Ground-state bootstrap of two coupled Kerr oscillators with one-photon driving

Bosonic modes a and b have, with no cut-off on the number of quanta,
  H = a†²a² − a†a − (a† + a) + 0.5b†²b² − b†b − 0.25(a†b†a + a†ab).
Bound its lowest eigenvalue E₀ on both sides.

Bounds, including derived ones, are rounded outwards (lower ones down, upper ones up). Widths and growth factors come from the printed numbers, and keep two significant digits.

Means are taken in a ground state, averaged over complex conjugation, so they are real. The equations of motion are
  [a, H] = 2a†a² − 0.25b†a − 0.25ab − a − 1
  [b, H] = b†b² − 0.25a†a − b
Stationarity, ⟨[O, H]⟩ = 0, gives
  O = a: 2⟨a†a²⟩ − 0.25⟨ab⟩ − 0.25⟨b†a⟩ − ⟨a⟩ − 1 = 0
  O = b: ⟨b†b²⟩ − 0.25⟨a†a⟩ − ⟨b⟩ = 0
  O = a²: 4⟨a†a³⟩ − 0.5⟨a²b⟩ − 0.5⟨b†a²⟩ − 2⟨a⟩ = 0
  O = a†b: −2⟨a†b†a²⟩ + ⟨b†²ab⟩ − 0.25⟨a†a²⟩ + 0.25⟨b†ab⟩ + 0.25⟨b†²a⟩ + ⟨b⟩ = 0
  O = ab: 2⟨a†a²b⟩ + ⟨b†ab²⟩ − 0.25⟨a†a²⟩ − 0.25⟨ab²⟩ − 0.25⟨b†ab⟩ − 2⟨ab⟩ − 0.25⟨a⟩ − ⟨b⟩ = 0
No operator lowers the ground energy, so ⟨O†[H, O]⟩ ≥ 0:
  O = a: −2⟨a†²a²⟩ + 0.5⟨a†ab⟩ + ⟨a†a⟩ + ⟨a⟩ ≥ 0
  O = a†: 2⟨a†²a²⟩ − 0.5⟨a†ab⟩ + 3⟨a†a⟩ − ⟨a⟩ − 0.5⟨b⟩ − 1 ≥ 0
  O = b: −⟨b†²b²⟩ + 0.25⟨a†ab⟩ + ⟨b†b⟩ ≥ 0
  O = b†: ⟨b†²b²⟩ − 0.25⟨a†ab⟩ + ⟨b†b⟩ − 1 ≥ 0
  O = a†a: ⟨a⟩ ≥ 0
  O = a†b: 2⟨a†²b†a²b⟩ − ⟨a†b†²ab²⟩ + 0.25⟨a†²a²b⟩ − 0.5⟨a†b†ab²⟩ + 4⟨a†b†ab⟩ − ⟨b†²b²⟩ + 0.5⟨a†ab⟩ − ⟨b†ab⟩ − 0.5⟨b†b²⟩ ≥ 0

For a short certificate, H equals −4.33 + v†Gv, where the positive pivots of G's Gaussian elimination show that it is a sum of squares:
  v = (b†b, a†a, b, a, b†, a†, 1), G = [0.5, 0, 0.157, 0.011, −0.157, −0.011, −0.856; 0, 1, −0.138, 0.359, −0.112, −0.359, −1.29; 0.157, −0.138, 0.1304, −0.0412, 0, 0.047, −0.203; 0.011, 0.359, −0.0412, 0.385, −0.047, 0, −0.909; −0.157, −0.112, 0, −0.047, 0.0816, 0.0412, 0.36; −0.011, −0.359, 0.047, 0, 0.0412, 0.195, 0.268; −0.856, −1.29, −0.203, −0.909, 0.36, 0.268, 4.0534], pivots ≈ 0.50, 1.0, 0.062, 0.26, 0.0012, 6.7×10⁻⁴, 0.032
So E₀ ≥ −4.33.

By themselves, squares O†O with O above degree 2 add nothing, since their leading terms can't cancel. They count in the rows that impose both ⟨O†O⟩ ≥ 0 and ⟨O†[H, O]⟩ ≥ 0. The table has the least and greatest ⟨H⟩ that the constraints allow, for all O up to a degree, from exactly checked semidefinite duals. The width between them is relative to 1.06, the best upper bound's gain over the best coherent state, whose energy is about −3.092.

constraints | free moments | lower | upper | width | seconds
squares only | 37 | −4.172 | none | — | 0.04
both, degree 2 | 52 | −4.172 | −2.660 | 1.4 | 0.1
both, degree 3 | 121 | −4.15308 | −4.1493 | 0.0036 | 2
both, degree 4 | 229 | −4.15279567 | −4.15279566 | 9.4×10⁻⁹ | 27

A trial state with 30 oscillator states a mode gives E₀ ≤ −4.15279566. With constraints left out at degree 3, each bound's distance from the opposite end of the best interval, [−4.15279567, −4.15279566], grows by the factor in brackets:

restriction | lower | upper
O above degree 2 only annihilates | −4.166 (×46) | −3.311 (×240)
O above degree 2 has at most one creation operator | −4.1612 (×30) | −3.606 (×160)
no O above degree 2 mixes modes | −4.1562 (×12) | −4.112 (×12)
⟨O†[H, O]⟩ ≥ 0 only to degree 2, stationarity kept | −4.1585 (×20) | −3.683 (×130)
⟨O†O⟩ only to degree 2 | −4.164 (×39) | −4.069 (×24)

With ⟨H⟩ at most the trial state's energy, the constraints bound other means, beside uncertified values.

mean of | certified at degree 3 | an optimum with squares only
a†a | [1.55912, 1.55999] | 1.56
b†b | [1.7052, 1.7087] | 1.71
a†²a² | [1.3850, 1.3867] | 1.37
a† + a | [2.21826, 2.21901] | 2.20
a†² + a² | [1.59966, 1.60048] | 1.56
a†b + b†a | [2.4109, 2.4183] | 2.36
a†b† + ab | [2.5676, 2.5748] | 2.52
a†b†ab | [2.6841, 2.6892] | 2.69

The best coherent state, rounded to a = 1.1 and b = 1.1, gives E₀ ≤ −3.089. On the Fock states |1, 1⟩, |1, 2⟩, |2, 1⟩, |2, 2⟩, |2, 3⟩,
  H = [−2, −0.25√2, −√2, 0, 0; −0.25√2, −2, 0, −√2, 0; −√2, 0, −1, −0.5√2, 0; 0, −√2, −0.5√2, −1, −0.5√3; 0, 0, 0, −0.5√3, 0],
and the vector (0.94, 1, 0.76, 0.84, 0.21) gives E₀ ≤ −3.52. The ratio ⟨a†²a²⟩/⟨a†a⟩² is in [0.5691, 0.5705], so the number distribution is narrower than Poisson's. The variance of a + a† is in [0.7938, 0.7998], below the vacuum's 1. The covariance of a†a and b†b is positive, in [0.018, 0.031].